Bound states of a tree with five attractive vertices and one lead

The wires are AB, AC, CD, CE, DF, EG, EH of length 1. A half-infinite lead starts at B. A continuous ψ has the energy ∫ψ′² + Σαψ(vertex)², with α = −2 at B, D and H; α = −1 at A and E; α = 0 at C; α = 1 at F and G. Count the levels λ = −κ² below the continuum, and bound them.

Bounds on λ and κ are rounded outwards (lower ones down, upper ones up), and for the supersolution κ coth κℓ is rounded down and κ/sinh κℓ up. Percentages come from the printed bounds, and are rounded up.

For given vertex values, named after the vertices, the least energy is approached with ψ linear on the wires and nearly constant on the leads:

A² − B² + 3C² + 2E² + 2F² + 2G² − H² − 2AB − 2AC − 2CD − 2CE − 2DF − 2EG − 2EH
= −(B + A)² + 2(A − C/2)² + 2(F − D/2)² − (1/2)(D + 2C)² + (9/2)(C − 2E/9)² + 2(G − E/2)² + (23/18)(E − 18H/23)² − (41/23)H².

With three negative squares, there are exactly three negative levels.

Cutting every wire at its midpoint lowers all levels, and forcing ψ = 0 at a vertex's neighbours raises the lowest. Either way, each attractive vertex is left at the centre of a star, whose κ solves one equation.

vertex | cut star | pinned star
A | κ[2 tanh(κ/2)] = 1, κ ≤ 1.044 | unbound: Σ1/ℓ = 2 ≥ 1
B | κ[1 + tanh(κ/2)] = 2, κ ≤ 1.279 | κ[1 + coth(κ)] = 2, κ ≥ 0.796
D | κ[2 tanh(κ/2)] = 2, κ ≤ 1.544 | unbound: Σ1/ℓ = 2 ≥ 2
E | κ[3 tanh(κ/2)] = 1, κ ≤ 0.84 | unbound: Σ1/ℓ = 3 ≥ 1
H | κ[tanh(κ/2)] = 2, κ ≤ 2.4 | κ[coth(κ)] = 2, κ ≥ 1.91

So −5.76 ≤ λ₁ ≤ −3.64.

For given vertex values, the least energy plus κ²∫ψ² is a quadratic form. Its matrix Q has the diagonal α + κ×(leads) + Σκ coth κℓ and the off-diagonals −κ/sinh κℓ. At κ = 1.99, (κ coth κℓ, κ/sinh κℓ) is (2.065, 0.555) for ℓ = 1. Rounded down and applied to (1, 1, 1, 1, 6, 1, 2, 52), Q gives

A: 3.130×1 − 0.555×(1 + 1) = 2.02
B: 2.055×1 − 0.555×1 = 1.5
C: 6.195×1 − 0.555×(1 + 1 + 6) = 1.755
D: 2.130×1 − 0.555×(1 + 1) = 1.02
E: 5.195×6 − 0.555×(1 + 2 + 52) = 0.645
F: 3.065×1 − 0.555×1 = 2.51
G: 3.065×2 − 0.555×6 = 2.8
H: 0.065×52 − 0.555×6 = 0.05

Such a positive vector with no negative row (a supersolution) makes Q positive semidefinite, so λ₁ ≥ −3.9601. In general Q has one negative pivot for each level below −κ². Take the pivots from A to H.

At κ = 1.986 they are 3.12, 1.95, 6.08, 2.07, 5.13, 2.91, 3.00, 0.00093, and at 1.985 the negative one is H's −5.3×10⁻⁵, so −3.9442 ≤ λ₁ ≤ −3.9402.
At κ = 1.095 they are 1.74, 0.075, 1.69, 0.340, 2.24, −0.051, 4.58, 0.515, and at 1.094 the negative ones are F's −0.28 and H's −0.37, so −1.1991 ≤ λ₂ ≤ −1.1968.
At κ = 0.918 they are 1.53, −0.312, 4.09, 0.347, 2.51, −0.015, 3.69, 0.139, and at 0.917 the negative ones are B's −0.31, F's −0.028 and H's −0.22, so −0.8428 ≤ λ₃ ≤ −0.8408.

Against those upper bounds, κ² of the deepest cut stars overstates the binding energies by at most 47%, 100% and 95%, and the supersolution, with κ set just above the numerical ground state's, overstates the first by at most 0.51%.

With R the inverse of the zero-energy form's matrix, changing one α by −1/Rᵥᵥ makes that form singular, and a level passes through zero.

vertex | α | Rᵥᵥ | the count becomes
A | −1 | 23/41 | 4 for α < −64/23 ≈ −2.78
B | −2 | −18/41 | 2 for α ≥ 5/18 ≈ 0.278
C | 0 | 10/41 | 4 for α < −41/10 ≈ −4.10
D | −2 | −42/41 | 2 for α ≥ −43/42 ≈ −1.02
E | −1 | 18/41 | 4 for α < −59/18 ≈ −3.28
F | 1 | 10/41 | 4 for α < −31/10 ≈ −3.10
G | 1 | 25/41 | 4 for α < −16/25 ≈ −0.640
H | −2 | −23/41 | 2 for α ≥ −5/23 ≈ −0.217